Moment hierarchy for the spin-1/2 Heisenberg model on the breathing kagome lattice, J = (1, 0.6)

Spins 1/2 sit on the infinite breathing kagome lattice. Its 2D cell has three sites (A1 to A3), and A2(1,−1) is A2 shifted by (1,−1) cells. Each cell's six bonds form two symmetry classes:
class 1, J₁ = 1: A1–A2, A1–A3, A2–A3 (making triangles)
class 2, J₂ = 0.6: A1–A2(1,−1), A1–A3(0,−1), A2–A3(−1,0) (making triangles)
H = Σ J Sᵢ·Sⱼ counts each bond once, with ħ = 1. Bound the ground-state energy per site, e.

Bounds and proved ranges are rounded outwards (lower ends down, upper ends up), and a tiny safety margin can shift even round values. Gaps and percentages come from the printed numbers.

Let c₁, c₂ be the means of ⟨S·S⟩ over each class. Then e = c₁ + 0.6 c₂. Adding angular momenta shows 3c₂ ≥ −3/4 on a triangle (A1, A3(0,−1), A2(1,−1)) and 3c₁ ≥ −3/4 on a triangle (A1, A2, A3). Multiplying by 0.2 and 1/3 and summing gives e ≥ −0.4000.

Any state bounds e from above. These repeat a unit along the given cell vectors, perhaps with commuting or disjoint gates on top, so that interval arithmetic can evaluate them on the infinite lattice.
optimized unit | repeated by | e ≤
three unentangled spins | (1,0) (0,1) | −0.2 + 10⁻⁶
three spins with 6 commuting gates exp(−iθSᶻSᶻ), one a bond, in local axes | (1,0) (0,1) | −0.3094
one 15-site cluster | (2,−3) (1,1) | −0.3392
one 15-site cluster joined by four 3-site gates | (2,−3) (1,1) | −0.3408

The matrix ⟨P†Q⟩ over any list of operators is positive semidefinite in every state. A ground state averaged over symmetries keeps its energy, so entries can be equated under translations and 6 point operations, and many vanish or coincide by spin symmetries and time reversal. Optimizing over the remaining entries, or moments, is a semidefinite program, whose dual certificate is verified in interval arithmetic. The list is centred on A1, with 1 included, and reach is the sum of an operator's sites' distances from the centre, in bonds. For example, with A1, A2, A3(0,−1) as sites 0 to 2, the matrix's real part, summed over components, includes
P \ Q | S₀ | S₁ | S₂ | iS₀×S₁ | iS₀×S₂
S₀ | 3/4 | c₁ | c₂ | −c₁ | −c₂
S₁ | c₁ | 3/4 | ⟨S₁·S₂⟩ | c₁ | 0
S₂ | c₂ | ⟨S₁·S₂⟩ | 3/4 | 0 | c₂
iS₀×S₁ | −c₁ | c₁ | 0 | 3/8 − (1/2)c₁ | (1/2)⟨S₁·S₂⟩
iS₀×S₂ | −c₂ | 0 | c₂ | (1/2)⟨S₁·S₂⟩ | 3/8 − (1/2)c₂

rung | operators added (how many) | moments | e ≥ | relative gap to −0.3408 | uncertified c₁, c₂ | seconds
1 | Sᵢ to reach 1 (5) | 4 | −0.6001 | 76% | −0.38, −0.38 | <0.1
2 | Sᵢ to reach 5 (67) | 70 | −0.6001 | 76% | −0.38, −0.38 | <0.1
3 | Sᵢ·Sⱼ on bonds to reach 5 (34) | 133 | −0.4001 | 17% | −0.25, −0.25 | <0.1
4 | Sᵢ×Sⱼ on bonds to reach 7 (64) | 379 | −0.4001 | 17% | −0.25, −0.25 | 0.3
5 | rank-2 SᵢSⱼ on bonds to reach 5 (34) | 379 | −0.4001 | 17% | −0.25, −0.25 | 0.3
6 | products of spins two steps apart to reach 3 (60) | 926 | −0.3926 | 15% | −0.25, −0.24 | 1
7 | three-spin products to reach 3 (56) | 1363 | −0.3762 | 10% | −0.24, −0.22 | 4
8 | Sᵢ·Sⱼ on bonds to reach 10 (118); Sᵢ×Sⱼ on bonds to reach 8 (76); rank-2 SᵢSⱼ on bonds to reach 8 (76); products of spins two steps apart to reach 7 (348); three-spin products to reach 7 (240) | 6969 | −0.3720 | 9.2% | −0.24, −0.22 | 140
Rank 2 is the symmetric traceless part of the tensor product, and pairs two steps apart get all three products. Three-spin products live on connected triples, as Sᵢ(Sⱼ·Sₖ) and Sᵢ·(Sⱼ×Sₖ). The levels of a triangle require 3c₂ ≥ −0.75, but rungs 1 and 2 have −1.14 and −1.14. Rung 3 has −0.75.

Starting from rung 7's −0.3762, each group of operators is either dropped or extended by one shell, and the extensions' gains were used to choose rung 8:
operators | e ≥ if dropped | next reach (how many) | moments | e ≥ if extended
Sᵢ | −0.3787 | 6 (95) | 1610 | −0.3762
Sᵢ·Sⱼ on bonds | −0.3764 | 6 (44) | 1405 | −0.3761
Sᵢ×Sⱼ on bonds | −0.3799 | 8 (76) | 1467 | −0.3762
rank-2 SᵢSⱼ on bonds | −0.3762 | 6 (44) | 1405 | −0.3762
products of spins two steps apart | −0.3797 | 4 (114) | 1726 | −0.3757
three-spin products | −0.3926 | 4 (88) | 1855 | −0.3754
Dropping three-spin products costs most, 0.0164 or 46% of that rung's gap. Of the extensions that were run, that of three-spin products gains most, 0.0008 or 2.3% of that rung's gap. Adding Sᵢ·Sⱼ on bonds gained 0.2 at first, but only 0.0002 of that is lost by dropping them now.

Rung 8 raises the −0.4000 worked out above to −0.3720, with a separate certificate that isn't printed. So −0.3720 ≤ e ≤ −0.3408, which is 0.1408 to 0.1720 below the unentangled state's −0.2. Diagonalizing 18 sites with periods (2,−2) (1,2) gives an uncertified −0.3610. Minimizing and maximizing a mean under rung 7 and e ≤ −0.3408 bounds it too.
symmetry-averaged mean | rung 8, uncertified | best trial state | proved range
c₁ | −0.240 | −0.234 | −0.251 to −0.190
c₂ | −0.220 | −0.178 | −0.251 to −0.151
S·S on A1–A2(1,0) (2 steps) | 0.023 | not run | −0.153 to 0.226
S·S on A1–A1(0,1) (2 steps) | 0.041 | not run | −0.154 to 0.226
S·S on A1–A1(1,0) (3 steps) | −0.038 | not run | ≥ −0.404
S·S on A1–A2(−1,0) (3 steps) | 0.025 | not run | −0.218 to 0.230
S·S on A1–A1(1,1) (4 steps) | −0.006 | not run | not run

At other values of J₂, rung 7 and a state with commuting gates, its repeating unit and angles chosen afresh for each row, give these bounds, beside the rung's uncertified means:
J₂ | e ≥ | e ≤ | relative gap | c₁ | c₂ | S·S on A1–A2(1,0)
0 | −0.2501 | −0.2499 | 0.080% | −0.25 | −0.03 | −0.01
0.2 | −0.2898 | −0.2637 | 9.9% | −0.25 | −0.21 | 0.02
0.4 | −0.3321 | −0.2833 | 17% | −0.25 | −0.22 | 0.03
0.8 | −0.4217 | −0.3409 | 24% | −0.24 | −0.23 | 0.03
1 | −0.4681 | −0.3769 | 24% | −0.23 | −0.23 | 0.03
1.4 | −0.5629 | −0.4575 | 23% | −0.23 | −0.24 | 0.03